Replacing the long-range repulsion in the trivinylmethyl anion by a short-range lower bound

The neutral parent is C₇H₉, with the SMILES [CH2]C=C(C=C)C=C. Its seven carbons, numbered in that order, have one π orbital each, and the six bonds are 1–2–3–4–5, 6–7 and 3–6. The Hamiltonian is H = −t Σ hᵢⱼ + U Σ nᵢ↑nᵢ↓ + Σ Vᵢⱼ(nᵢ − 1)(nⱼ − 1), where hᵢⱼ = Σσ (c†ᵢσ cⱼσ + h.c.) hops along a bond. Here t = 2.4 eV and U = 11.13 eV. The geometry is idealized as flat, with bonds of 1.4 Å and 120° angles; 1–2–3–4, 6–3–4–5 and 2–3–6–7 are trans. The last sum has each pair of atoms once. At r Å apart, Vᵢⱼ is the Mataga–Nishimoto form U/(1 + Ur/14.4) rounded to 0.01 eV, which at the shortest distances gives 5.35 eV at 1.40 Å, 3.87 eV at 2.425 Å and 3.52 eV at 2.80 Å.

E₀ is the lowest energy of this finite Pariser–Parr–Pople model with eight π electrons. How much of the repulsion can a short-range model keep, while staying below it as an operator?

Bounds are rounded outwards (lower ones down, upper ones up), and the uniform repulsion W is rounded down. Errors come from the printed numbers.

Up to one-body terms the repulsion is ½Σᵢⱼ Vᵢⱼnᵢnⱼ, with Vᵢᵢ = U. Its rows for inequivalent atoms are:
atom 1: 11.13, 5.35, 3.87, 2.88, 2.62, 3.52, 2.62
atom 2: 5.35, 11.13, 5.35, 3.87, 3.52, 3.87, 2.88
atom 3: 3.87, 5.35, 11.13, 5.35, 3.87, 5.35, 3.87

Put xᵢ = nᵢ − ρᵢ, with ρ = (1.2, 1.05, 1.25, 1.05, 1.2, 1.05, 1.2) rounded from the symmetry-averaged density of H's numerical ground state, so that Σxᵢ = 0; all eigenvalues below are on such neutral vectors. If V − W is positive semidefinite on them, dropping ½x·(V − W)x can only lower the energy. This is Onsager's argument, and it leaves the repulsion W and a one-body potential. The simpler model's ground state, tried in the full H, also gives an upper bound. A uniform on-site W can be as large as V's least eigenvalue, 4.646 eV, whose charge pattern is (0.18, −0.40, 0.66, −0.40, 0.18, −0.40, 0.18). With W = 4.64 eV, the dropped term's mean in H's numerical ground state is spread over V's eigenvectors as follows.

eigenvalue v | ⟨x²⟩ along it | ½(v − 4.64)⟨x²⟩
4.646 | 0.6088 | 0.002
5.578 (2 modes together) | 1.0246 | 0.481
7.057 | 0.3636 | 0.439
10.192 (2 modes together) | 0.2720 | 0.755

A small semidefinite program then chooses, for each of two ranges, a W that is positive semidefinite on neutral vectors and makes that mean nearly least, and V − W ⪰ 0 is checked exactly after rounding. The table has one entry of each symmetry class where some W isn't 0.

atom or pair | V | W on-site | W up to one bond
1 | 11.13 | 7.04 | 7.67
2 | 11.13 | 3.88 | 6.52
3 | 11.13 | 4.80 | 6.10
1–2 | 5.35 | 0 | 1.60
2–3 | 5.35 | 0 | 0.78

Each interacting model's energy is certified by Cholesky factorization in every spin sector, in about 0.1 s. The best determinant found, which breaks spin symmetry with |n↑ − n↓| up to 0.50, gives −0.811 eV, which is 1.768 eV above the last row's upper bound. Errors are measured from that bound, as shares of this correlation energy.

W | largest eigenvalue of V − W | dropped term's mean in H's state | Σ⟨nᵢ↑nᵢ↓⟩ in the simpler model | E₀ ≥ | E₀ ≤ | lower bound's error
none (Hartree) | 10.19 | 6.941 | 2.30 | −11.182 | −0.530 | 487%
uniform on-site | 5.55 | 1.677 | 1.83 | −4.389 | −2.424 | 102%
on-site | 4.84 | 1.040 | 1.76 | −3.695 | −2.491 | 63%
up to one bond | 1.57 | 0.384 | 1.75 | −2.973 | −2.569 | 22%
all of V | 0.00 | 0.000 | 1.73 | −2.580 | −2.579 | –

Cutting V off in the fluctuations x, while keeping the one-body potential, isn't safe. Taking U alone or U and the bonds' Vᵢⱼ as W leaves least eigenvalues of −6.48 and −6.55 eV in V − W, and gives energies of about 2.132 and −2.434 eV, both above E₀.